Pairing of 28 active neutrons in the orbits above ²⁰⁸Pb: quasi-spin bounds

Above a frozen core, the model keeps five levels (g9/2, i11/2, j15/2, d5/2, s1/2) at ε = 0, 0.8, 1.4, 1.6, 2 MeV, with room for Ω = 5, 6, 8, 3, 1 time-reversed pairs. All 28 neutrons are paired (seniority 0). With p_j pairs in level j, and S₊ = Σ S_j₊ creating a pair in any state,
H = 1.6 p₂ + 2.8 p₃ + 3.2 p₄ + 4 p₅ − G S₊S₋, G = 0.15 MeV.
Bound the lowest energy E in this sector.

Bounds are rounded outwards (lower ones down, upper ones up), and the terms that go into them to the safe side. Gaps come from the printed numbers, unless stated otherwise.

The levels are quasi-spins 5/2, 3, 4, 3/2, 1/2, with S_j₊S_j₋ = p_j(Ω_j − p_j + 1). The Fermi sea p = (5, 6, 3, 0, 0) gives E ≤ 18 − 0.15·(5·1 + 6·1 + 3·6) = 13.65. The total quasi-spin is ≤ 23/2, so its Casimir gives S₊S₋ ≤ 14·10 = 140 and E ≥ 18 − 0.15·140 = −3. The state φ that attains 140 fills each level to 14/23, and has energy (14/23)·45.6 − 21 ≤ 6.76.

Cauchy–Schwarz. Here the hole ordering S₊S₋ = S₋S₊ + 5 does better. With weights w = 0.18, 0.25, 0.33, 0.16, 0.08 of sum 1, S₋S₊ ≤ Σ S_j₋S_j₊/w_j, so H ≥ Σ f_j(p_j) − 0.75 with convex f_j:
f₁ = −(0.15/0.18)(p + 1)(5 − p), increments −2.50, −0.83, 0.83, 2.50, 4.17
f₂ = 1.6 p − (0.15/0.25)(p + 1)(6 − p), increments −0.80, 0.40, 1.60, 2.80, 4.00, 5.20
f₃ = 2.8 p − (0.15/0.33)(p + 1)(8 − p), increments 0.07, 0.98, 1.89, 2.80, 3.71, 4.62, 5.53, 6.44
f₄ = 3.2 p − (0.15/0.16)(p + 1)(3 − p), increments 2.26, 4.14, 6.01
f₅ = 4 p − (0.15/0.08)(p + 1)(1 − p), increments 5.88
The 14 smallest increments end at 3.71 (next: 4.00) and give p = (4, 4, 5, 1, 0), so E ≥ −4.167 + 0.4 + 5.818 − 0.55 − 1.875 − 0.75 ≥ −1.13.

Schur complement. The state φ draws 14 of 23 places without replacement, so its energy variance is (14·9/22)·[124.8/23 − (45.6/23)²] ≤ 8.565. Orthogonal to φ the quasi-spin is ≤ 21/2, so S₊S₋ ≤ 13·9 and H ≥ 18 − 0.15·117 = 0.45. With φ's energy rounded down, the lower root of (6.756 − E)(0.45 − E) = 8.565 gives E ≥ −0.70.

Two-level pieces. Write H as a sum of four pieces, each with one step of the spectrum and a share of G, so that E is at least the sum of their minima. With q pairs above level k, a piece is tridiagonal in q, for two quasi-spins that Perron–Frobenius makes maximal.
k | piece | quasi-spins | q | lowest ≥
1 | 1.6 q − 0.0585 S₊S₋ | 5/2, 9 | 9 to 14 | 7.919
2 | 1.2 q − 0.072 S₊S₋ | 11/2, 6 | 3 to 12 | −2.538
3 | 0.4 q − 0.018 S₊S₋ | 19/2, 2 | 0 to 4 | −1.875
4 | 0.8 q − 0.0015 S₊S₋ | 11, 1/2 | 0 to 1 | −0.190
Piece 1 has diagonal (8.8425, 10.267, 11.9255, 13.818, 15.9445, 18.305) and off-diagonal −0.0585·(√450, √704, √756, √624, √350). Shifted by −7.919, its pivots are 0.924, 0.680, 0.466, 0.343, 1.79, 9.7 > 0.
Piece 3 has diagonal (−1.512, −1.31, −1.036, −0.69, −0.272) and off-diagonal −0.018·(√336, √546, 24, √396). Shifted by 1.875, its pivots are 0.363, 0.265, 0.172, 0.0980, 0.29 > 0.
Piece 4 has diagonal (−0.189, 0.6035) and off-diagonal −0.0015·(√126). Shifted by 0.190, its pivots are 0.00100, 0.51 > 0.
Summing all four, E ≥ 3.31.

Barta. No off-diagonal element of H is positive, so E is at least the least local energy Hψ/ψ of any ψ > 0. With the amplitude Π x_j^p_j on each placement of the 14 pairs, Hψ/ψ = Σ 2ε_j p_j − G[14 + (Σ p_j/x_j)(Σ (Ω_j − p_j) x_j)]. For x = 1, 0.72, 0.51, 0.44, 0.34, the five lowest of the 249 fillings p and the highest are
(5, 6, 0, 3, 0): 19.2 − 0.15·(14 + 20.152·4.42) ≥ 3.73
(0, 2, 8, 3, 1): 39.2 − 0.15·(14 + 28.224·7.88) ≥ 3.73
(5, 6, 1, 2, 0): 18.8 − 0.15·(14 + 19.84·4.35) ≥ 3.75
(5, 6, 2, 1, 0): 18.4 − 0.15·(14 + 19.528·4.28) ≥ 3.76
(2, 0, 8, 3, 1): 36 − 0.15·(14 + 27.446·7.32) ≥ 3.76
(0, 6, 8, 0, 0): 32 − 0.15·(14 + 24.02·6.66) ≥ 5.90
So E ≥ 3.73.

The projected BCS state (S₁₊ + 0.66 S₂₊ + 0.46 S₃₊ + 0.4 S₄₊ + 0.32 S₅₊)¹⁴|0⟩/14! has a squared norm of about 0.660, the t¹⁴ coefficient of (1 + t)⁵ (1 + 0.4356 t)⁶ (1 + 0.2116 t)⁸ (1 + 0.16 t)³ (1 + 0.1024 t). It has ⟨p⟩ ≈ 4.19, 4.12, 4.06, 1.30, 0.324 and, from unrounded values, Σ 2ε_j⟨p_j⟩ ≤ 23.42049 and ⟨S₊S₋⟩ ≥ 126.39898, so E ≤ 23.42049 − 0.15·126.39898 ≤ 4.4607. Barta's least and greatest local energies Hψ/ψ for a converged ψ > 0 (249 components, 20 ms) give 4.4584 ≤ E ≤ 4.4585, with ⟨p⟩ ≈ 4.19, 4.13, 4.04, 1.32, 0.320. That upper bound is a gain of 9.1915 MeV on the sea, of which this projected state misses 0.024%.

The column G = 0.15 gives the gap from each lower bound above to 4.4585, as a share of that gain. The other two use their own gains, and retuned, unrounded bounds.
method | G = 0.0375 | G = 0.15 | G = 0.6 | time
Casimir | 619% | 81% | 16% | <1 ms
Cauchy–Schwarz | 195% | 61% | 35% | 50 ms
Schur | 621% | 56% | 1.6% | <1 ms
two-level pieces | 111% | 12% | 0.70% | 70 ms
Barta | 79% | 7.9% | 0.43% | 40 ms